The three lowest ³S levels of Fe²²⁺, by Lehmann's method

Fe²²⁺ has four electrons around a clamped point nucleus of charge Z = 26. In the continuum, H = Σᵢ(pᵢ²/2 − 26/rᵢ) + Σᵢ<ⱼ 1/rᵢⱼ hartree. The sector ³S has spin 1, L = 0 and even parity, with multiplets at E₁ ≤ E₂ ≤ …. Enclose E₁, E₂ and E₃.

Bounds and ranges are rounded outwards (lower ends down, upper ends up), with c and η rounded up. Gaps and the last table's ranges come from the printed numbers.

For a large nuclear charge Z, first-order perturbation theory gives:
order as Z → ∞ | configuration | energy | at Z = 26
1 | 97.5% 1s²2s3s and 2.5% 1s²2p3p | −(85/72)Z² + 1.2900Z | −764.52
2 | 97.5% 1s²2p3p and 2.5% 1s²2s3s | −(85/72)Z² + 1.3992Z | −761.68
3 | 99.1% 1s²2s4s and 0.9% 1s²2p4p | −(37/32)Z² + 1.1839Z | −750.84
4 | 99.1% 1s²2p4p and 0.9% 1s²2s4s | −(37/32)Z² + 1.2702Z | −748.60

Lehmann's method needs a proved count of the ³S levels below some ρ. Bazley's inequality 1/r₁₂ ≥ P(P r₁₂ P)⁻¹P gives solvable Hamiltonians below H, where P projects on pairs from a set of hydrogenic and compact Slater-type orbitals. All omitted orbitals of each l are lowered to the first of them (marked ≥) and feel no repulsion, so the lowest state that uses one is infinitely degenerate, and caps every bound.
orbitals | states | cap (core + omitted orbitals) | E₁ ≥ | E₂ ≥ | E₃ ≥ | E₄ ≥
no repulsion | – | – | −798.056 | −798.056 | −781.625 | −781.625
1s–4s, 2p–4p | 120 | ²S + ≥5s at −752.737 | −770.791 | −768.597 | −756.891 | −755.157
1s–4s, 2p–4p + 2 compact | 370 | ²S + ≥5s at −749.444 | −767.311 | −765.348 | −753.547 | −752.023
1s–4s, 2p–4p + 5 compact | 1155 | ²S + ≥5s at −748.654 | −766.357 | −764.196 | −752.694 | −750.991
1s–4s, 2p–5p + 5 compact | 1767 | ²S + ≥5s at −748.653 | −766.352 | −764.096 | −752.691 | −750.787
1s–4s, 2p–5p + 9 compact | 4840 | ²S + ≥5s at −748.360 | −765.944 | −763.556 | −752.334 | −750.302
1s–4s, 2p–5p + 25 compact | 73473 | ²S + ≥5s at −748.074 | −765.488 | −763.032 | −751.856 | −749.794

From above, 500 Gaussians exp(−Σ aᵢⱼ rᵢ·rⱼ), projected on ³S, give E₁ ≤ −765.194, E₂ ≤ −762.595 and E₃ ≤ −751.432. E₁ and E₂ are at least 2.1 apart; E₂ and E₃ are at least 10 apart; E₃ and E₄ are at least 1.6 apart. So exactly three levels lie below ρ = −749.794.

If (H − x)(H − ρ)/(H + c) is negative on a j-dimensional trial space, with H + c > 0, at least j levels lie between x and ρ. For normalized Ritz vectors ψᵢ with values Uᵢ, the inverse is needed only on Rᵢ = (H − Uᵢ)ψᵢ, and only from above (Goerisch). Split H into kinetic and potential energy, T + V. In this sector H ≥ −765.488, so a dilation gives 0.87T + V ≥ −765.488/0.87. Hence H + c ≥ 0.13(T + 400) for c = 932 ≥ 0.13 × 400 + 765.488/0.87. Heat kernels then give a matrix η ≥ ⟨Rᵢ,(T + 400)⁻¹Rⱼ⟩. As (ρ + c)/0.13 ≤ 1410, level i loses about 1410ηᵢᵢ/(ρ − Uᵢ) while that is well below the spacings. Otherwise a higher vector's loss can drag down the levels beneath it. The proved bounds solve the whole 3×3 problem, in ball arithmetic.
25 Gaussians (2.8 s): U = −764.610, −750.767, −744.542. The last isn't below ρ, so this count gives no lower bound.
70 Gaussians (12 s):
  U₁ = −765.083, ‖R₁‖² = 38400, η₁₁ = 0.0902, proved E₁ ≥ −815.0
  U₂ = −762.295, ‖R₂‖² = 48300, η₂₂ = 0.223, proved E₂ ≥ −784.3
  U₃ = −751.304, ‖R₃‖² = 38100, η₃₃ = 0.106, proved E₃ ≥ −772.7
200 Gaussians (75 s):
  U₁ = −765.185, ‖R₁‖² = 12100, η₁₁ = 0.00920, proved E₁ ≥ −766.164
  U₂ = −762.570, ‖R₂‖² = 21100, η₂₂ = 0.0247, proved E₂ ≥ −765.18
  U₃ = −751.419, ‖R₃‖² = 12400, η₃₃ = 0.0122, proved E₃ ≥ −761.26
500 Gaussians (500 s):
  U₁ = −765.194, ‖R₁‖² = 3690, loss ≈ 1410 × 0.00115/15.4 = 0.11, proved E₁ ≥ −765.300
  U₂ = −762.595, ‖R₂‖² = 5640, loss ≈ 1410 × 0.00276/12.8 = 0.30, proved E₂ ≥ −762.897
  U₃ = −751.432, ‖R₃‖² = 3940, loss ≈ 1410 × 0.00163/1.64 = 1.4, proved E₃ ≥ −752.81

Lower bounds with 500 Gaussians, and gaps relative to binding energies of about 30.9, 28.3 and 17.1:
method | E₁ | E₂ | E₃
comparison Hamiltonian | −765.488 (0.95%) | −763.032 (1.5%) | −751.856 (2.5%)
Lehmann without the weight 1/(H + c) | −3159 (7700%) | −1207 (1600%) | −1002 (1500%)
one vector, ρ = the next comparison level | −765.853 (2.1%) | −762.950 (1.3%) | −752.81 (8.1%)
one vector, ρ = the bound just proved for the level above | −765.839 (2.1%) | −762.984 (1.4%) | −752.81 (8.1%)
all three vectors together | −765.300 (0.34%) | −762.897 (1.1%) | −752.81 (8.1%)
For E₁, moving ρ from −763.032 to −749.794 by including the higher vectors narrows the gap by a factor of 6.2.

The ³S continuum starts at the lowest ²S level of Fe²³⁺, which a separate calculation puts in [−734.32, −734.31]. The best enclosures follow, with each binding energy also written as 264.5/ν². The last two columns are the trial states', and uncertified.
i | Eᵢ | Eᵢ − E₁ | binding | ν | ⟨Σrᵢ⟩ | repulsion
1 | [−765.300, −765.194] | 0 | [30.87, 30.99] | [2.9214, 2.9272] | 0.919 | 32.18
2 | [−762.897, −762.595] | [2.29, 2.71] | [28.27, 28.59] | [3.041, 3.059] | 0.858 | 34.53
3 | [−751.856, −751.432] | [13.33, 13.87] | [17.11, 17.55] | [3.882, 3.932] | 1.37 | 29.60